Bounds on the spin states of two spin-3/2 ions joined by a ligand at 100°

The cluster has eight orbitals and 10 electrons, with model parameters in eV:
- ions A and B: orbitals d₁, d₂ and d₃ at ε = −6.8; U = 4, J = 0.8
- ligand L: orbitals x and y at ε = −6; U = 4, J = 1.2
Each atom has Σ εᵢnᵢ + U Σ nᵢ↑nᵢ↓, plus Kanamori's (U − 5J/2)nᵢnⱼ − 2J Sᵢ·Sⱼ + J(c†ᵢ↑c†ᵢ↓cⱼ↓cⱼ↑ + h.c.) for each pair of its orbitals. The hopping −t Σσ (c†ᵢσ cⱼσ + h.c.) has t = 0.61 for A(d₁)–L(x); t = −0.61 for B(d₁)–L(x); t = 0.51 for A(d₁)–L(y) and B(d₁)–L(y).

E(S) is this finite model's lowest energy with total spin S, measured from −43.2 eV, the rounded minimum without hopping. Which spin is lowest, and how much of the Hilbert space does a proof need?

Bounds are rounded outwards (lower ones down, upper ones up, after a tiny safety margin that can shift even round values). Differences and percentages come from the printed numbers, and those marked ≤ are rounded up.

Write n(s) for an atom with n electrons and spin s. The atomic multiplets used below are
- A and B: 2(1) at −12; 2(0) at −10.4; 3(3/2) at −15.6; 3(1/2) at −13.2; 4(1) at −13.6; 4(0) at −12
- L: 2(1) at −11.6; 2(0) at −9.2 and −6.8; 3(1/2) at −12; 4(0) at −12

Sort the states of spin S into classes by the multiplet on each atom, merging classes that differ by a symmetry of the bond pattern. If a state's parts have lengths xₖ, then ⟨H⟩ ≥ Σ fₖxₖ² − 2Σ τₖₗxₖxₗ, where fₖ is class k's atomic energy and τₖₗ, for l < k, is the norm of the hopping between two classes. So this comparison matrix's lowest eigenvalue bounds E(S) from below. H also conserves the parity of the electron count in each of {A(d₁), L(x), L(y), B(d₁)}, A(d₂), A(d₃), B(d₂) and B(d₃), so each parity sector can have its own matrix, and E(S) is at least the least of their bounds. Numerically a lowest state lies in (even, odd, odd, odd, odd) for S = 0 and 3. There the matrix has 13 classes for S = 0 and three classes for S = 3.

class | A L B | f | τ to earlier rows, S = 0 | τ to earlier rows, S = 3 | x² at the bound, S = 3 | true weight
1 | 3(3/2) 4(0) 3(3/2) | 0 | – | – | 0.798 | 0.799
2 | 4(1) 3(1/2) 3(3/2) | 2 | 1.12 to 1 | 1.12 to 1 | 0.192 | 0.191
3 | 4(1) 2(1) 4(1) | 4.4 | 0.649 to 2 | 1.12 to 2 | 0.010 | 0.010
4 | 4(1) 3(1/2) 3(1/2) | 4.4 | 0.918 to 3 | no such state | – | –
5 | 3(1/2) 4(0) 3(1/2) | 4.8 | 1.12 to 4 | no such state | – | –
6 | 4(1) 4(0) 2(1) | 5.6 | 0.918 to 2, 0.649 to 4 | no such state | – | –
7 | 4(0) 3(1/2) 3(1/2) | 6 | 1.12 to 5 | no such state | – | –
8 | 4(1) 2(1) 4(0) | 6 | 0.795 to 4, 0.795 to 7 | no such state | – | –
9 | 4(1) 2(0) 4(1) | 6.8 | 0.918 to 2, 0.649 to 4 | no such state | – | –
10 | 4(0) 4(0) 2(0) | 8.8 | 1.12 to 7 | no such state | – | –
11 | 4(1) 2(0) 4(1) | 9.2 | 0.918 to 2, 0.649 to 4 | no such state | – | –
12 | 4(0) 2(0) 4(0) | 10 | 1.12 to 7 | no such state | – | –
13 | 4(0) 2(0) 4(0) | 12.4 | 1.12 to 7 | no such state | – | –

With their entries unrounded, the matrices' lowest eigenvalues are at least −0.59075 and −0.55084. Next, keep all states below a cut in f. Alone they give an upper bound. Keeping their coupling to the rest, whose own block is replaced by floors from its comparison matrix, gives a lower bound. For S = 3 the cuts keep 1, 13, 22 and 28 of 28 states. The last row is a verified diagonalization, and the others took 21 s in all.

method | E(0) | E(1) | E(2) | E(3)
classes by charge alone | ≥ −1.1214 | ≥ −1.1215 | ≥ −0.8930 | ≥ −0.5698
classes by multiplet | ≥ −0.6225 | ≥ −0.8190 | ≥ −0.8041 | ≥ −0.5698
classes by multiplet and parity | ≥ −0.5908 | ≥ −0.6807 | ≥ −0.6851 | ≥ −0.5509
cut at 1 eV | [−0.591, 0.001] | [−0.681, 0.001] | [−0.686, 0.001] | [−0.551, 0.001]
cut at 3 eV | [−0.5895, −0.5047] | [−0.611, −0.504] | [−0.5765, −0.5047] | [−0.5495, −0.5047]
cut at 6 eV | [−0.5551, −0.5203] | [−0.5552, −0.5253] | [−0.5455, −0.5352] | [−0.5495, −0.5494]
cut at 10 eV | [−0.5413, −0.5412] | [−0.5427, −0.5426] | [−0.5455, −0.5454] | [−0.5495, −0.5494]
all states | [−0.54130, −0.54129] | [−0.54268, −0.54267] | [−0.54541, −0.54540] | [−0.54945, −0.54944]

For S = 3 the multiplet bound in the sector shown misses the last row's upper end by 0.0014 eV, or 0.25% of |E(3)|, which measures the gain from hopping. Making the true state's couplings between classes all negative changes nothing, so the slack comes from its parts not attaining the norms and floors. The ground state is a septet, and the quintet is 4.03 to 4.05 meV higher. Given its upper bound, the rows down to the cut at 10 eV already exclude the other spins shown. Comparing the bounds by multiplet and parity with each other would wrongly favour S = 2. Successive intervals from S = 0 are in the ratio 1 : 1.98 : 2.93, where a Heisenberg coupling gives 1 : 2 : 3 and pure double exchange gives equal ones.

With every hopping scaled, the bound by multiplet and parity and a numerical eigenvector give these brackets.

factor | E(0) | E(1) | E(2) | E(3) | width/|E(3)|
0.25 | [−0.03931, −0.03902] | [−0.03975, −0.03903] | [−0.03981, −0.03905] | [−0.03910, −0.03908] | ≤0.06%
0.5 | [−0.1550, −0.1508] | [−0.162, −0.150] | [−0.163, −0.151] | [−0.15180, −0.15165] | 0.099%
1.5 | [−1.255, −1.074] | [−1.593, −1.078] | [−1.564, −1.086] | [−1.1011, −1.0970] | 0.37%
2 | [−2.101, −1.690] | [−3.033, −1.697] | [−2.674, −1.710] | [−1.7366, −1.7293] | 0.42%